Anticommuting sets for a compass model in a field on an infinite decorated chain of four sites per cell

Each site has a spin ½ with Pauli matrices X, Y, Z, and a string is a product of these. H is the sum of h over all shifts of the site numbers by multiples of 4. Enclose the ground-state energy per cell, e₀, for
  (a) h = −2Y₁Y₃ − 2Z₂Z₃ − 2X₃X₄ − 2X₃X₈ − Y₄Y₆ − Y₁ − Y₂ − Y₃ − Y₄
  (b) h = −X₁X₃ − 2Y₂Y₃ − Z₃Z₄ − Z₃Z₈ − 2X₄X₆ − X₁ − 2X₂ − X₃ − X₄

Bounds are rounded outwards (lower ones down, upper ones up). Percentages come from the rounded numbers as printed.

(a) Giving each term its own lowest eigenvalue, e₀ ≥ −13. After averaging the state over shifts, a string and its shifts have the same mean. These terms anticommute:
  Y₁Y₃ with Z₂Z₃, X₃X₄, X₃X₈
  Z₂Z₃ with X₃X₄, X₃X₈, Y₂, Y₃
  X₃X₄ with Y₄Y₆, Y₃, Y₄
  X₃X₈ with Y₃, Y₈Y₁₀, Y₈
  Y₄Y₆ with Z₆Z₇
A sum Σ aP of mutually anticommuting strings squares to Σ a², so it is at least −√(Σ a²). Splitting the terms into such groups,
  −2Z₂Z₃ − 2Y₁Y₃ − 2X₃X₄ ≥ −√(4 + 4 + 4) = −2√3
  −2X₃X₈ − Y₈Y₁₀ ≥ −√(4 + 1) = −√5
  −Y₁ − Y₂ − Y₃ − Y₄ ≥ −4 (term by term)
and e₀ ≥ −4 − 2√3 − √5 ≥ −9.7002.

Putting a = ⟨P⟩ gives Σ⟨P⟩² ≤ 1 on any such set. These inequalities can be added with weights, even where the sets overlap. The weighted sets
  3 × {Y₁}
  3 × {Z₂Z₃, Y₂}
  4 × {Z₂Z₃, X₃X₄, Y₃}
  2 × {Y₁Y₃, Z₂Z₃, X₃X₄}
  4 × {X₃X₄, Y₄Y₆}
  6 × {Y₁Y₃, Z₂Z₃, X₃X₈}
  4 × {X₃X₈, Y₈}
add up to 8⟨Y₁Y₃⟩² + 15⟨Z₂Z₃⟩² + 10⟨X₃X₄⟩² + 10⟨X₃X₈⟩² + 4⟨Y₄Y₆⟩² + 3⟨Y₁⟩² + 3⟨Y₂⟩² + 4⟨Y₃⟩² + 4⟨Y₄⟩² ≤ 26. By Cauchy–Schwarz, with each squared coupling divided by its coefficient in that sum,
  ⟨h⟩² ≤ 26·(4/8 + 4/15 + 4/10 + 4/10 + 1/4 + 1/3 + 1/3 + 1/4 + 1/4) = 2327/30,
so e₀ ≥ −8.8072.

For an upper bound, start from the uniform mixture with Y₁ = Y₁Y₃ = Y₄ = Y₄Y₆ = 1, repeated every four sites. With c = cos θ and s = sin θ, U = exp(iθG/2) has U†PU = cP + i·sPG if P anticommutes with G. Apply U, with all its repeats, in turn for
  G = X₃Z₄, c₁ = 12/13, s₁ = 5/13
  G = Y₁Z₂X₃, c₂ = 12/13, s₂ = −5/13
  G = X₃Z₈, c₃ = 24/25, s₃ = 7/25
Only products of the fixed strings have nonzero means in the starting state, so ⟨Y₁Y₃⟩ = ⟨Y₄Y₆⟩ = ⟨Y₃⟩ = c₁c₂c₃ = 3456/4225, ⟨Z₂Z₃⟩ = −c₁s₂c₃ = 288/845, ⟨X₃X₄⟩ = s₁c₃ = 24/65, ⟨X₃X₈⟩ = c₁s₃ = 84/325, ⟨Y₁⟩ = 1, ⟨Y₂⟩ = c₂ = 12/13, ⟨Y₄⟩ = c₁c₃ = 288/325. This gives ⟨h⟩ = −2·(3456/4225) − 2·(288/845) − 2·(24/65) − 2·(84/325) − 3456/4225 − 1 − 12/13 − 3456/4225 − 288/325 ≤ −8.0182.

Hence −8.8072 ≤ e₀ ≤ −8.0182, a gap of 9.8% of the trial energy's depth below the spectrum's mean (at 0). A ring of 12 sites gives −8.214 (uncertified).

(b) Term by term, e₀ ≥ −12. These terms anticommute:
  X₁X₃ with Y₂Y₃, Z₃Z₄, Z₃Z₈
  Y₂Y₃ with Z₃Z₄, Z₃Z₈, X₂, X₃
  Z₃Z₄ with X₄X₆, X₃, X₄
  Z₃Z₈ with X₃, X₈X₁₀, X₈
  X₄X₆ with Y₆Y₇
Grouping the terms,
  −2X₂ − 2Y₂Y₃ ≥ −√(4 + 4) = −2√2
  −X₄ − Z₃Z₄ ≥ −√(1 + 1) = −√2
  −Z₃Z₈ − 2X₈X₁₀ ≥ −√(1 + 4) = −√5
  −X₁ − X₃ − X₁X₃ ≥ −3 (term by term)
and e₀ ≥ −3 − 3√2 − √5 ≥ −9.4788.

The weighted sets
  1 × {X₁}
  2 × {Y₂Y₃, X₂}
  1 × {X₁X₃, Y₂Y₃, Z₃Z₄}
  1 × {Z₃Z₄, X₄X₆}
  1 × {X₄X₆, Y₆Y₇}
  1 × {Y₂Y₃, Z₃Z₈, X₃}
  1 × {Z₃Z₈, X₈}
add up to ⟨X₁X₃⟩² + 5⟨Y₂Y₃⟩² + 2⟨Z₃Z₄⟩² + 2⟨Z₃Z₈⟩² + 2⟨X₄X₆⟩² + ⟨X₁⟩² + 2⟨X₂⟩² + ⟨X₃⟩² + ⟨X₄⟩² ≤ 8. By Cauchy–Schwarz,
  ⟨h⟩² ≤ 8·(1 + 4/5 + 1/2 + 1/2 + 4/2 + 1 + 4/2 + 1 + 1) = 392/5,
so e₀ ≥ −14√10/5 ≥ −8.8544.

For an upper bound, start from the state with X₁ = X₂ = X₃ = X₄ = 1, repeated every four sites. Apply U, with all its repeats, in turn for
  G = Z₂Y₃, c₁ = 24/25, s₁ = −7/25
  G = Y₃Z₈, c₂ = 40/41, s₂ = 9/41
  G = Y₃Z₄, c₃ = 40/41, s₃ = 9/41
Then ⟨X₁X₃⟩ = ⟨X₄X₆⟩ = ⟨X₃⟩ = c₁c₂c₃ = 1536/1681, ⟨Y₂Y₃⟩ = −s₁ = 7/25, ⟨Z₃Z₄⟩ = c₁c₂s₃ = 1728/8405, ⟨Z₃Z₈⟩ = c₁s₂c₃ = 1728/8405, ⟨X₁⟩ = 1, ⟨X₂⟩ = c₁ = 24/25, ⟨X₄⟩ = c₂c₃ = 1600/1681. This gives ⟨h⟩ = −1536/1681 − 2·(7/25) − 1728/8405 − 1728/8405 − 2·(1536/1681) − 1 − 2·(24/25) − 1536/1681 − 1600/1681 ≤ −8.4979.

Hence −8.8544 ≤ e₀ ≤ −8.4979, a gap of 4.2% of the trial energy's depth below the spectrum's mean (at 0). A ring of 12 sites gives −8.522.